Deep tunnelling of CF₃ in 1-chloro-1,2,2,2-tetrafluoroethane

The CF₃ group of 1-chloro-1,2,2,2-tetrafluoroethane (SMILES FC(Cl)C(F)(F)F) turns about its C–C bond. In cm⁻¹, on 2π-periodic functions,

H = −0.369 d²/dφ² + V, V = 1713(1 − cos 3φ)/2 + 13(1 − cos 6φ)/2.

V was fitted to MP2/def2-TZVP energies along a relaxed scan, and F = 0.369 comes from the reduced moment of inertia; the rounded numbers define H.

The ground state, of energy E₀, has period 2π/3. The lowest level whose state gains a phase exp(2πi/3) over that angle lies higher by δ. Bound δ without subtracting two energies. All claims are about this model, not about experiment.

Bounds on E₀, δ and the integrals M and R are rounded outwards (lower ones down, upper ones up), but the tabulated q± and ψ± to the nearest. Ratios, percentages and bounds on δ come from the printed numbers.

Put θ = 3φ, let ψ be the ground state, and write M = ∫ψ² dθ and R = ∫ψ⁻² dθ over one period. Write the other state as fψ, with f(θ + 2π) = exp(2πi/3)f(θ). Then δ = min 3.321∫ψ²|f′|²/∫ψ²|f|². Over any period f changes by √3|f|, so by Cauchy–Schwarz 3|f|² ≤ R∫ψ²|f′|², and δ ≥ 9.963/(MR). Since 4·13 < 1713, V rises all the way from θ = 0 to π, and ψ falls. Now try f = 1 + (exp(2πi/3) − 1)t, with t(θ) = R⁻¹∫₀^θ ψ⁻². It has |f|² = 1 − 3t(1 − t), and ψ²t ≤ θ/R up to π, so ∫ψ²|f|² ≥ M − 3π²/R and δ ≤ 9.963/(MR − 3π²).

A rough E₀ is enough. With c = cos θ, exp(11.4c) has local energy 437.9028 − 818.6406c + 418.5972c² ≥ 37.65, which is Barta's lower bound. The state cos^46(θ/2) has ⟨c⟩ = 46/47 and energy 3.321·46²/364 + 1713/94 + 13·93/(47·48) ≈ 19.306 + 18.223 + 0.536. So 37.65 ≤ E₀ ≤ 38.07.

Start at the barrier top with ψ = 1, ψ′ = 0, and follow ψ″ = qψ, q = (V − E₀)/3.321, into the well. By Sturm's comparison a larger q makes ψ larger. On 6 steps of 30°, use q₊ = (max V − 37.65)/3.321 or q₋ = (min V − 38.07)/3.321, with values of ψ± at each step's end:

θ | V | q₋ | q₊ | ψ₋ | ψ₊
180° to 150° | 1713.0 to 1601.5 | 470.8 | 504.5 | 42900 | 64000
150° to 120° | 1601.5 to 1294.5 | 378.3 | 470.9 | 1.20×10⁹ | 5.60×10⁹
120° to 90° | 1294.5 to 869.5 | 250.4 | 378.5 | 5.31×10¹² | 1.57×10¹⁴
90° to 60° | 869.5 to 438.0 | 120.4 | 250.5 | 2.03×10¹⁵ | 6.96×10¹⁷
60° to 30° | 438.0 to 118.0 | 24.07 | 120.6 | 4.28×10¹⁶ | 2.67×10²⁰
30° to 0° | 118.0 to 0.0 | −11.46 | 24.19 | held | 5.65×10²¹

The first entries are cosh(21.70π/6) and cosh(22.46π/6). ψ₋ is held constant from the step on which it would turn down, since the true ψ keeps rising. Integrating exactly, M ≤ 2∫ψ₊² ≤ 6.35×10⁴² and R ≤ 2∫ψ₋⁻² ≤ 0.0922, which already proves δ ≥ 1.70×10⁻⁴¹ cm⁻¹. The table refines the steps, and its starred rows use 38.0535 ≤ E₀ ≤ 38.0536, from 27 plane waves and a Schur complement.

steps | M | R | δ | upper/lower | time
6 | [2.28×10³³, 6.35×10⁴²] | [0.0890, 0.0922] | [1.70×10⁻⁴¹, 4.91×10⁻³²] | 2.9×10⁹ | 2 ms
20 | [1.06×10³⁷, 7.13×10³⁹] | [0.08904, 0.08934] | [1.56×10⁻³⁸, 1.06×10⁻³⁵] | 680 | 3 ms
100 | [1.48×10³⁸, 5.59×10³⁸] | [0.089051, 0.089081] | [2.00×10⁻³⁷, 7.56×10⁻³⁷] | 3.8 | 9 ms
500 | [2.49×10³⁸, 3.34×10³⁸] | [0.089054, 0.089070] | [3.34×10⁻³⁷, 4.50×10⁻³⁷] | 1.35 | 40 ms
2500 | [2.76×10³⁸, 3.01×10³⁸] | [0.089056, 0.089068] | [3.71×10⁻³⁷, 4.06×10⁻³⁷] | 1.094 | 200 ms
2500* | [2.77×10³⁸, 2.92×10³⁸] | [0.08906680, 0.08906744] | [3.83×10⁻³⁷, 4.04×10⁻³⁷] | 1.055 | 200 ms
20000* | [2.834×10³⁸, 2.853×10³⁸] | [0.089067074, 0.089067155] | [3.920×10⁻³⁷, 3.948×10⁻³⁷] | 1.0071 | 1.4 s

At 2500 steps the rough E₀ accounts for 40% of ln(upper/lower). In the end E₀ is known to 0.0001 cm⁻¹ and δ to 2.8×10⁻³⁹, or 0.71% of itself; subtraction would need both levels to 41 digits (uncertified, it gives 3.9338×10⁻³⁷). Half a tunnelling period of the CF₃ group in 1-chloro-1,2,2,2-tetrafluoroethane is about 4.3×10²⁵ s. Mathieu's deep-well formula 19.926·√(2/π)·s^(3/4)·exp(−4√s), with s = 1713/3.321 ≈ 515.808 and the term 13(1 − cos 6φ)/2 ignored, gives 6.05×10⁻³⁷, or 1.54 times the lower bound.

Gaps and ratios use the printed bounds unless stated. Intermediate decimals and uncertified values are each rounded from full precision. The final bounds are the row with 20000 steps, and the worked staircase is the first row.